Classical Heisenberg spins on the ABC-stacked kagome lattice, with J₁, J₂ and J₃

The infinite ABC-stacked kagome lattice has sites (3,0,0), (1,1,0), (0,1,1), repeated with periods (2,0,1), (0,2,−1) and (−2,2,1), with metric R² = x² + xy + y² + 4z². Each site has a classical unit vector S in three dimensions, and H = Σ J Sᵢ·Sⱼ, counting each pair once, with couplings labelled by symmetry class.

class | R² | example | pairs per site
1 | 3 | (3,0,0) to (1,1,0) | 2
2 | 5 | (1,1,0) to (0,1,1) | 2
3 | 8 | (−2,1,0) to (0,1,1) | 2

Bound the ground-state energy per site, E₀, for (J₁, J₂, J₃) = (8, −6, −1), (−4, −1, 1), (−5, 3, −1) and (12, −4, 3).

The Luttinger–Tisza method relaxes |S| = 1 on every site to ⟨|S|²⟩ = 1 on average. The energy is then a quadratic form in Fourier modes, so E₀ ≥ min λ(k), where λ is the lowest eigenvalue of Λ = ½ Σ J e^(ik·r), summed over the separations r from one sublattice to another. Here k·r = ux + vy + wz, and the sublattices are those of (1,1,0), (0,1,1) and (3,0,0). The nonzero upper entries are
Λ₁₁ = J₃(cos(2u+w) + cos(2v−w))
Λ₁₂ = J₁ cos(u−2v) + J₂ cos(u−w)
Λ₁₃ = J₁ cos(2u−v) + J₂ cos(v+w)
Λ₂₂ = J₃(cos(2u+w) + cos(2u−2v−w))
Λ₂₃ = J₁ cos(u+v) + J₂ cos(u−v+w)
Λ₃₃ = J₃(cos(2u−2v−w) + cos(2v−w))

Symmetric points of the zone, with some exact eigenvalues, are:
k₁ = (0°, 0°, 0°): 2J₃ − J₁ − J₂ (×2), 2J₁ + 2J₂ + 2J₃
k₂ = (−30°, 30°, 60°): −J₁ − J₂, J₁ + J₂, 2J₃
k₃ = (30°, −30°, 120°): −2J₃, J₁ − J₂, J₂ − J₁
k₄ = (0°, 0°, 180°): 2J₁ − 2J₂ − 2J₃, J₂ − J₁ − 2J₃ (×2)

For (8, −6, −1), in terms of each class's mean C = ⟨Sᵢ·Sⱼ⟩, the energy per site is E = 16C₁ − 12C₂ − 2C₃ ≥ −30. A squared sum of the spins a, b, c, … of a cluster is never negative, and averaging it over the cluster's symmetry images constrains these means. Brackets give the classes of its pairs.
On the equilateral triangle a (2,−1,0), b (3,0,0), c (1,1,0) [all pairs in class 1], ⟨|a + b + c|²⟩ = 3 + 6C₁, so L₁ = 1 + 2C₁ ≥ 0.
On the triangle a (1,1,0), b (0,1,1), c (1,2,1) [bc in class 1; ab, ac in 2], L₂ = ⟨|b + c − a|²⟩ = 3 + 2C₁ − 4C₂ ≥ 0.
On the rectangle a (2,−1,0), b (1,1,0), c (1,−1,1), d (0,1,1) [ab, cd in 1; ac, bd in 2; ad, bc in 3], ⟨|c + d − a − b|²⟩ = 4 + 4C₁ − 4C₂ − 4C₃, so L₃ = 1 + C₁ − C₂ − C₃ ≥ 0. So E + 14 = (9/2)L₁ + (5/2)L₂ + 2L₃ ≥ 0.
In floating point, λ = −4, −2, −14, −12 at the symmetric points. The least found is −14, at k₃.
Coplanar spins at azimuth k·r + φ on the site at r (one φ for each sublattice), with k = (0°, 0°, 180°), φ = (0°, −120°, 120°), all at polar angle 90° (as whenever none is given), have C = (−1/2, 1/2, −1) and E = −12. Noncoplanar spins with periods (4,0,−1), (4,−4,1), (0,4,1), pointing along [1,1,0] at (1,1,0); [1,0,−1] at (0,1,1); [0,−1,1] at (3,0,0); [−1,0,1] at (0,3,0); [0,1,−1] at (1,0,2); [0,1,1] at (1,2,1); [1,−1,0] at (3,1,1); [1,0,1] at (2,1,2); [−1,0,−1] at (2,−1,0); [0,−1,−1] at (−1,2,0); [−1,1,0] at (1,−1,1); [−1,−1,0] at (3,3,0), have C = (−1/2, 1/2, 0) and E = −14. So E₀ = −14. Relative to the size of the upper bound, the gaps were 114% (bonds) and 0 (squares). The lower bound used only ⟨|S|²⟩ = 1, so it holds for every mode. The uniform mode has eigenvalue 2, so at magnetization M, E ≥ −14 + 16M², and a field h ≥ 32, which adds −hM, saturates the spins.

For (−4, −1, 1), E = −8C₁ − 2C₂ + 2C₃ ≥ −12.
On the sites of L₃, ⟨|b + c − a − d|²⟩ = 4 − 4C₁ − 4C₂ + 4C₃, so L₄ = 1 − C₁ − C₂ + C₃ ≥ 0. So E + 8 = 2L₄ + 6(1 − C₁) ≥ 0.
Here λ = −8, −5, −3, −8 at the symmetric points. The least found is −8, at k₁ and k₄.
Collinear spins with k = (0°, 0°, 180°), φ = (0°, 0°, 0°) have C = (1, −1, −1) and E = −8. So E₀ = −8. The gaps were 50% (bonds) and 0 (squares).

For (−5, 3, −1), E = −10C₁ + 6C₂ − 2C₃ ≥ −18.
On (2,−1,0), (1,1,0), (0,1,1) [ab in 1; bc in 2; ac in 3], ⟨|2b + c − a|²⟩ = 6 − 4C₁ + 4C₂ − 2C₃, so L₅ = 3 − 2C₁ + 2C₂ − C₃ ≥ 0. So E + 14 = 2L₅ + 6(1 − C₁) + 2(1 + C₂) ≥ 0.
Here λ = −6, −2, −8, −14 at the symmetric points. The least found is −14, at k₄.
Collinear spins with k = (0°, 0°, 180°), φ = (0°, 0°, 0°) have C = (1, −1, −1) and E = −14. So E₀ = −14. The gaps were 29% (bonds) and 0 (squares).

For (12, −4, 3), E = 24C₁ − 8C₂ + 6C₃ ≥ −38. Better, E + 22 = 10L₁ + 2L₂ + 6(1 + C₃) ≥ 0.
Here λ = −2, −8, −16, −22 at the symmetric points. The least found is −22, at k₄.
Coplanar spins with k = (0°, 0°, 180°), φ = (0°, −120°, 120°) have C = (−1/2, 1/2, −1) and E = −22. So E₀ = −22. The gaps were 73% (bonds) and 0 (squares).